Extended Bose–Hubbard model on the star lattice at filling 1/2

Each site of the infinite star lattice (the 3.12.12 tiling, whose triangles are joined by link bonds) holds any number of bosons, n = b†b. A site has 2 triangle bonds and 1 link bond.
H = −Σ_triangle K_ij − ¼ Σ_link K_ij + (1/3) Σ_triangle n_i n_j + (1/12) Σ_link n_i n_j + Σ u_i, with K_ij = b_i†b_j + h.c. and u = (3/2)n(n − 1).
Bound e, the lowest energy per site at mean density ⟨n⟩ = 1/2.

Bounds and percentage ranges are rounded outwards (lower ends down, upper ends up). Gaps and other percentages come from the printed numbers.

Anderson's bound writes H as a sum of overlapping cluster Hamiltonians h, each at least its lowest level. A chemical potential handles the density: replacing u by v = u + n shifts e by 0.5. Each h conserves N = Σ n, so small N can be diagonalized (levels at or near the minimum are rounded down, to certified floors). For the tail of large N, h is bounded by a sum of one-site floors, since ±K_ij ≤ n_i + n_j, and n_i n_j ≥ 0.
A triangle bond has h = −K₁₂ + (1/3)n₁n₂ + (4/9)(v₁ + v₂). On |1, 1⟩, |2, 0⟩ (symmetrized) it is [11/9, −2; −2, 20/9]. For N = 0…2 the lowest levels are 0, −0.5556, −0.339. For whole n the floor is (2/3)n² − (11/9)n ≥ 0.7n − 113/90 on each end, so h ≥ 0.7N − 113/45, which is at least −0.4112 from N = 3 on.
A link bond has 1/4 times the h of a triangle bond.
So e ≥ −0.5 − 0.5556 + 1/2 × (−0.1389) ≥ −1.126.

For the star of bonds around a site, let h be 0.61u + 0.62n at the centre, plus the mean of 0.38u + 0.61n − K + (1/3)n n_centre over its 2 triangle neighbours, plus 0.01u + 0.1n − 0.125K + (1/24)n n_centre for its link neighbour. For N = 0…4 the lowest levels are 0, −0.2784, −0.2775, −0.206, −0.095, and none is below 0.048 from there to N = 10. For whole n the floor is 0.915n² − 1.42n ≥ 0.2n − 0.705 on the centre, 0.285n² − 0.48n ≥ 0.2n − 0.395 on each of 2 tips and 0.015n² − 0.04n ≥ 0.2n − 0.96 on one tip, so h ≥ 0.2N − 2.455, which is at least −0.255 from N = 11 on. The stars add up to H with u replaced by u + 1.33n, so e ≥ −0.665 − 0.2784 ≥ −0.944.

Trial states bound e from above. The best Gutzwiller product of one-site states that was found has probabilities P(0), P(1), … ≈ 0.551, 0.399, 0.048, 0.002, <0.001, … with |⟨b⟩| = 0.68. From its unrounded amplitudes, on-site energy 0.159, neighbours' interaction 0.094 and hopping −1.042 give e ≤ −0.789. Products of clusters of 2 sites, holding 1/3 of the triangle bonds and 1/3 of the link bonds, give −0.805. Those of 3 sites, holding all the triangle bonds, give −0.882.

In the table, a cluster's bonds first have equal weights within a class, each with its share of its ends. Then each u, n, K_ij and n_i n_j gets its own weight. The chemical potential is optimized for every entry. Sectors up to the listed N (lower for a row's smaller clusters) are certified one by one, on symmetric states, which hold the lowest level by Perron–Frobenius. A double star is a bond and every bond that touches it. A star's rim is the bonds among its tips. 'With all neighbours' adds every adjacent site, and all bonds among them. A ball of radius 2 has the sites within two steps of one, and their bonds. An asterisk means that the tail's floor is reached, so a higher N could do better. Gaps from the reweighted bounds to −0.882 are relative to T = 1.05, the size of the hopping energy in the cluster product.
clusters | sites | N ≤ | states in the largest sector | e ≥ (equal) | e ≥ (reweighted) | gap | seconds
bonds | 2, 2 | 24 | 13 | −1.126 | −1.126 | 23% | 0.2
triangles + link bonds | 3, 2 | 10 | 14 | −0.969 | −0.959* | 7.3% | 0.2
stars | 4 | 12 | 252 | −0.946 | −0.943* | 5.8% | 0.8
stars with their rims | 4 | 12 | 252 | −0.943 | −0.939* | 5.4% | 0.6
double stars | 5, 6 | 18 | 5273 | −0.927 | −0.919 | 3.5% | 3
triangles with all neighbours | 6 | 18 | 5803 | −0.920 | −0.917 | 3.3% | 2
bonds with all neighbours | 5, 6 | 13 | 1428 | −0.925 | −0.918 | 3.4% | 2
balls of radius 2 | 8 | 17 | 103323 | −0.915 | −0.908* | 2.5% | 100

For the balls of radius 2, leaving the weights of n, of u or of the bonds unoptimized gives −0.909, −0.910 or −0.915. With all weights free, also making equivalent sites agree on every P(n) up to n = 4 adds nothing visible. Thus −0.908 ≤ e ≤ −0.882, and the Gutzwiller bound is too high by 8.8% to 12% of T.

With the hopping scaled by s, using reweighted triangles with all neighbours:
s | e ≥ | Gutzwiller e ≤ | its largest |⟨b⟩|
1/4 | −0.147 | −0.074 | 0.59
1/2 | −0.392 | −0.290 | 0.64
3/4 | −0.651 | −0.532 | 0.67
5/4 | −1.188 | −1.052 | 0.69
3/2 | −1.460 | −1.320 | 0.69
2 | −2.010 | −1.864 | 0.70
As e is concave in s, the true hopping energy at s = 1 is at least (−2.01 + 0.882)/1 = −1.128 and at most (−0.882 + 0.147)/0.75 = −0.98.